Partition function of an Ising antiferromagnet on a wheel of 12 spokes

Spins σ = ±1 on sites a to m have H = −ΣJσσ′ over 24 bonds.
J = −1: ab, ac, ad, af, ah, ai, aj, ak, am, cd, fg, gh, ij, jk
J = −2: ae, ag, al, bc, bm, de, ef, hi, kl, lm
Bound ln Z at kT = 2.

Bounds are rounded outwards (lower ones down, upper ones up), and the gaps between them come from the printed numbers.

As a trial state, keep only the tree ag, bc, bm, cd, de, ef, fg, hi, ij, jk, kl, lm. Correlations multiply along it, with t₁ = tanh(1/2) = 0.4621 and t₂ = tanh(1) = 0.7616, so the other bonds' J⟨σσ⟩ are: ab via gfedc, −t₁²t₂⁴; ac via gfed, t₁²t₂³; ad via gfe, −t₁t₂³; ae via gf, 2t₁t₂²; af via g, −t₁t₂; ah via gfedcbmlkji, −t₁⁴t₂⁸; ai via gfedcbmlkj, t₁⁴t₂⁷; aj via gfedcbmlk, −t₁³t₂⁷; ak via gfedcbml, t₁²t₂⁷; al via gfedcbm, −2t₁²t₂⁶; am via gfedcb, t₁²t₂⁵; gh via fedcbmlkji, t₁⁴t₂⁷. Gibbs–Bogoliubov adds (−t₁t₂ + 2t₁t₂² − t₁t₂³ + t₁²t₂³ − t₁²t₂⁴ + t₁²t₂⁵ − 2t₁²t₂⁶ + t₁²t₂⁷ − t₁³t₂⁷ + 2t₁⁴t₂⁷ − t₁⁴t₂⁸)/T to 13 ln 2 + 8 ln cosh(1) + 4 ln cosh(1/2), so ln Z ≥ 12.961. Retuning the tree's correlations gives 12.978, with ef moving most, to −0.86.

If a random tree contains each bond with probability ρ, then H is the mean of tree models with couplings J/ρ, and convexity bounds ln Z from above. With the two trees
ac, ae, ag, ai, aj, am, bc, de, fg, hi, kl, lm
ab, ad, af, ah, ak, al, bm, cd, ef, gh, ij, jk
equally likely, ln Z ≤ 13 ln 2 + 7 ln cosh(1) + 5 ln cosh(2) ≤ 18.673. Weighting all spanning trees by Π|J| makes ρ = |J| times the effective resistance: it runs from about 0.32 on am to about 0.70 on hi. The unrounded values give 18.469.

Any n sites can hold Σρ ≤ n − 1, and within that limit the best ρ evens out |J|/ρ. Taking the densest part each time, and then contracting it, gives the bonds among a, b, c, d, e, f, g, k, l, m, with Σ|J| = 26 for nine tree bonds; then the rest, with Σ|J| = 8 for three tree bonds. So ln Z ≤ 13 ln 2 + 9 ln cosh(13/9) + 3 ln cosh(4/3) ≤ 18.382, whatever the signs.

Splitting Z by the relative signs of some spins merges them into one, which feels the sum of their fields. Each line bounds one branch's ln Z with its own best ρ, after any constant ΣJσσ′/T among the merged spins.
a = l: field −b − c − d − 2e − f − 2g − h − i − j − 3k − 3m; −1 + 12 ln 2 + 8 ln cosh(3/2) + 3 ln cosh(4/3) ≤ 16.284
a = −l: field −b − c − d − 2e − f − 2g − h − i − j + k + m; 1 + 12 ln 2 + 4 ln cosh(11/8) + 3 ln cosh(4/3) + 2 ln cosh(5/4) + 2 ln cosh(1) ≤ 16.555
a = l = e: field −b − c − 3d − 3f − 2g − h − i − j − 3k − 3m; −2 + 11 ln 2 + 4 ln cosh(13/8) + 3 ln cosh(3/2) + 3 ln cosh(4/3) ≤ 14.1927
a = l = −e: field −b − c + d + f − 2g − h − i − j − 3k − 3m; 11 ln 2 + 4 ln cosh(3/2) + 4 ln cosh(5/4) + 2 ln cosh(1) ≤ 14.4570
a = −l = e: field −b − c − 3d − 3f − 2g − h − i − j + k + m; 11 ln 2 + 3 ln cosh(3/2) + 3 ln cosh(4/3) + 2 ln cosh(5/4) + 2 ln cosh(1) ≤ 14.4521
a = −l = −e: field −b − c + d + f − 2g − h − i − j + k + m; 2 + 11 ln 2 + 6 ln cosh(7/6) + 4 ln cosh(1) ≤ 14.7562
The table sums Z over these branches and those of further splits, giving each its own retuned tree for the lower bound. The spins are picked greedily for the upper bound, in an untimed search. Gaps are relative to ln Z − 13 ln 2, which by enumeration is 4.457.
spins merged | ln Z ≥ | ln Z ≤ | gap | time
al | 13.082 | 17.122 | 91% | 0.1 s
ale | 13.202 | 15.871 | 60% | 0.2 s
aleg | 13.256 | 14.962 | 38% | 0.3 s
alegb | 13.347 | 14.224 | 20% | 0.6 s
alegbj | 13.420 | 13.721 | 6.8% | 0.8 s
alegbjc | 13.460 | 13.527 | 1.5% | 0.5 s
alegbjch | 13.467 | 13.468 | 0.022% | 0.3 s

Of twelve rings of 3 bonds, all are frustrated; of twelve rings of 4 bonds, none is frustrated. Enumeration gives the levels −20 (×2), −18 (×26), −16 (×34), −14 (×140), … and ln Z = 13.468. Bethe's choice ρ = 1 gives 15.030, which the bounds already show to be too high. At other temperatures, without branching, ln Z is bounded as follows.
T | tree ≥ | exact | reweighted ≤
8 | 9.31 | 9.38 | 9.75
4 | 10.12 | 10.35 | 11.81
1 | 21.39 | 21.88 | 34.74
1/2 | 40.79 | 40.91 | 68.70